Five protons and five neutrons in the 0g9/2 shell with an attraction in J = 6 pairs alone: bounds on the lowest I = 2, T = 0 level

Five protons and five neutrons occupy one j = 9/2 orbit, a finite basis of 20 states. In MeV,
H = −n₆,
where n_J counts the pairs of angular momentum J = 0, …, 9 (isospin 1 for even J, 0 for odd). The lowest level thus has as many J = 6 pairs as its quantum numbers permit. Bound E, the lowest of the 39 levels with total spin I = 2 and isospin T = 0.

Bounds are rounded outwards (lower ones down, upper ones up), and the certificate's collected terms down. Gaps and percentages come from the printed numbers.

⟨H⟩ depends only on the mean n_J ≥ 0, so minimizing it under any conditions that every state obeys bounds E from below. There are 10·9/2 = 45 pairs, so E ≥ 45·(−1) = −45. Written as a sum over pairs, T² fixes Y = n₀ + n₂ + n₄ + n₆ + n₈ at T(T + 1)/2 + 3·10·8/8 = 30. Likewise I² fixes X = 2 n₁ + 6 n₂ + 12 n₃ + 20 n₄ + 30 n₅ + 42 n₆ + 56 n₇ + 72 n₈ + 90 n₉ at I(I + 1) + 10·8·j(j + 1) = 6 + 1980 = 1986. These sum rules give −30.000, at n₅ = 57/13, n₆ = 30 and n₇ = 138/13.

The square of the rank-k multipole operator (k = 2, …, 9) can't be negative. Recoupled into pairs, it is G_k = 10 + 2 Σ R_k(J) n_J ≥ 0, with R_k(J) = −10(−1)^J{9/2 9/2 J; 9/2 9/2 k} (a 6j symbol). The isovector one (k ≥ 1) is G′_k = 30 + 2 (Σ_(J even) − 3 Σ_(J odd)) R_k(J) n_J ≥ 0. The SO(5) quasi-spin Casimir gives n₀ = [(10 − v)(16 − v)/4 + t(t + 1)]/10 at seniority v and reduced isospin t. State counting allows (v, t) = (4, 1), (6, 2), (6, 0), (8, 1) and (10, 0), with n₀ = 2, 8/5, 1, 3/5 and 0, so n₀ ≤ 2.

Of these 18 inequalities the minimum violates five. Each step imposes the violated one that raises the bound most. Only the closest runners-up are named, and bounds come from the unrounded minima.
1. G₆ = 10 + (858 n₀ + 130 n₁ − 416 n₂ − 160 n₃ + 328 n₄ + 104 n₅ − 365 n₆ + 247 n₇ − 75 n₈ + 9 n₉)/429 is −8.35 there. Imposing G₆ ≥ 0 gives E ≥ −27.564, at n₀ ≈ 2.44, n₁ ≈ 0.216, n₆ ≈ 27.56 and n₇ ≈ 14.78. In its place, G₂ (which was −32) would give no gain, G₇ (which was −1.2) would give no gain and G′₆ (which was −17) would give no gain.
2. G₇ = 10 − (43758 n₀ − 5746 n₁ − 21216 n₂ + 11424 n₃ + 11288 n₄ − 19176 n₅ + 12597 n₆ − 4603 n₇ + 927 n₈ − 81 n₉)/21879 is −7.58 there. Imposing G₇ ≥ 0 gives E ≥ −23.505, at n₄ ≈ 4.02, n₅ ≈ 3.84, n₆ ≈ 23.50, n₇ ≈ 11.16 and n₈ ≈ 2.47. In its place, G₂ (which was −26) would give −26.025, G′₆ (which was −14) would give −26.309 and G′₅ (which was −20) would give −26.617.
3. G₂ = 10 + (66 n₀ + 58 n₁ + 43 n₂ + 23 n₃ + n₄ − 19 n₅ − 32 n₆ − 32 n₇ − 12 n₈ + 36 n₉)/33 is −26.6 there. Imposing G₂ ≥ 0 gives E ≥ −20.428, at n₀ ≈ 3.74, n₂ ≈ 1.69, n₅ ≈ 8.84, n₆ ≈ 20.43, n₈ ≈ 4.14 and n₉ ≈ 6.16. In its place, G′₆ (which was −9.4) would give −22.601.
4. G′₇ = 30 − (43758 n₀ + 17238 n₁ − 21216 n₂ − 34272 n₃ + 11288 n₄ + 57528 n₅ + 12597 n₆ + 13809 n₇ + 927 n₈ + 243 n₉)/21879 is −11.1 there. Imposing G′₇ ≥ 0 gives E ≥ −20.233, at n₀ ≈ 0.0277, n₁ ≈ 0.746, n₂ ≈ 1.16, n₄ ≈ 8.58, n₅ ≈ 5.44, n₆ ≈ 20.23 and n₉ ≈ 8.81. In its place, G₅ (which was −9.9) would give −20.351.
5. G′₁ = 30 − (198 n₀ − 570 n₁ + 174 n₂ − 450 n₃ + 118 n₄ − 234 n₅ + 30 n₆ + 78 n₇ − 90 n₈ + 486 n₉)/99 is −14.5 there. Imposing G′₁ ≥ 0 gives E ≥ −20.061, at n₁ ≈ 1.99, n₂ ≈ 0.606, n₄ ≈ 7.69, n₅ ≈ 5.04, n₆ ≈ 20.06, n₇ ≈ 0.124, n₈ ≈ 1.64 and n₉ ≈ 7.84. In its place, G′₂ (which was −11) would give −20.229.
6. G′₂ = 30 + (66 n₀ − 174 n₁ + 43 n₂ − 69 n₃ + n₄ + 57 n₅ − 32 n₆ + 96 n₇ − 12 n₈ − 108 n₉)/33 is −16.1 there. Imposing G′₂ ≥ 0 gives E ≥ −19.960, at n₀ ≈ 1.436, n₁ ≈ 1.423, n₂ ≈ 1.748, n₄ ≈ 4.312, n₅ ≈ 4.735, n₆ ≈ 19.960, n₇ ≈ 2.145, n₈ ≈ 2.545 and n₉ ≈ 6.697.
7. G₅ = 10 − (858 n₀ + 338 n₁ − 247 n₂ − 387 n₃ − 17 n₄ + 339 n₅ + 104 n₆ − 376 n₇ + 204 n₈ − 36 n₉)/429 is −0.16 there. Imposing G₅ ≥ 0 gives E ≥ −19.947, at n₀ ≈ 1.42, n₁ ≈ 1.45, n₂ ≈ 1.77, n₄ ≈ 4.32, n₅ ≈ 4.65, n₆ ≈ 19.95, n₇ ≈ 2.23, n₈ ≈ 2.55 and n₉ ≈ 6.68.
Now all 18 hold, and G′₇ is no longer tight. For a certificate, subtract the conditions with rounded multipliers, collect terms, and give all 45 pairs the lowest coefficient:
H ≥ H − 0.5646 G₆ − 0.5289 G₇ − 0.1955 G₂ − 0.0236 G′₁ − 0.008153 G′₂ − 0.07827 G₅ − 0.4235 (Y − 30) − 0.006747 (X − 1986)
≥ 11.47925 − 0.69847 n₀ − 0.69832 n₁ − 0.69832 n₂ + 0.10868 n₃ − 0.69839 n₄ − 0.69830 n₅ − 0.69838 n₆ − 0.69833 n₇ − 0.69835 n₈ − 0.69834 n₉
≥ 11.47925 − 45·0.69847 ≥ −19.952. The unrounded certificate, which isn't printed, proves the stronger −19.947.
Leaving out one group at a time, the linear program falls to −27.717 without the even-rank G_k, to −21.490 without the odd-rank G_k and to −20.351 without the G′_k, and can spare seniority.

Trial states in this sector bound E from above. One of greatest G₂, with n_J ≈ 1.50, 1.78, 4.78, 2.04, 6.83, 2.59, 5.96, 2.82, 10.93, 5.77, gives E ≤ −5.955. The best I = 2, T = 0 vector in 3,512 determinants (3 s), with n_J ≈ 0.48, 0.88, 2.89, 2.08, 7.00, 3.34, 12.42, 3.59, 7.21, 5.11, gives E ≤ −12.422. The best vector's excess of 7.530 MeV over −19.952 comes from the certificate's terms (multiplier times value in the unrounded state), led by 0.5646·4.16 for G₆ (31%), 0.5289·3.61 for G₇ (25%), 0.80715·2.08 for n₃ (22%), 0.1955·3.44 for G₂ (9%) and 0.07827·6.65 for G₅ (7%).

For O of the form a†a†a† (T1) or a†a†a (T2), the three-body terms of O†O + OO† ≥ 0 cancel, which leaves 49 matrix conditions on the n_J, of size ≤ 10. Step 7 violates 31, above all T2 at rank 13/2 and isospin 1/2. That one implies −n₀ − 8 n₁ + 45 n₂ + 42 n₃ + 23 n₄ − 11 n₅ − 30 n₆ + 46 n₇ − n₈ + 16 n₉ ≥ 0, where step 7 has −277, and this cut alone gives −19.327. With all 49, a minimum (uncertified) has n_J ≈ 1.60, 1.25, 3.36, 0.98, 4.05, 2.62, 15.78, 4.68, 5.21, 5.47.
conditions | E ≥ | gap | time
sum rules | −30.000 | 468% | <1 ms
linear program | −19.947 | 200% | 4 ms
+ T1 | −17.142 | 126% | 20 ms
+ T2 | −15.777 | 89% | 70 ms
Gaps to the upper bound are shares of the 3.755 MeV of binding below −8.667, the mean energy of all T = 0 states. So −15.777 ≤ E ≤ −12.422 MeV, with the lower bound from the T2 row, whose own certificate isn't printed.

Nearby spins have these numbers of levels, two lower bounds and upper bound.
I | levels | linear program | + T1, T2 | E ≤
0 | 2 | −19.378 | −14.922 | −8.559
1 | 36 | −19.974 | −15.804 | −14.643
2 | 39 | −19.947 | −15.777 | −12.422
3 | 67 | −19.907 | −15.736 | −14.552
4 | 66 | −19.853 | −15.681 | −13.824
5 | 90 | −19.785 | −15.613 | −14.504
6 | 80 | −19.704 | −15.530 | −14.064
7 | 95 | −19.610 | −15.433 | −13.727
The lowest T = 0 level lies at or below −14.643. Run on all 25 possible spins, listed or not, the linear program leaves I ≤ 22 for it, the least bound among the rest being −14.332 at I = 23. Adding T1 and T2 leaves I ≤ 11, the least bound among the rest being −14.636 at I = 12.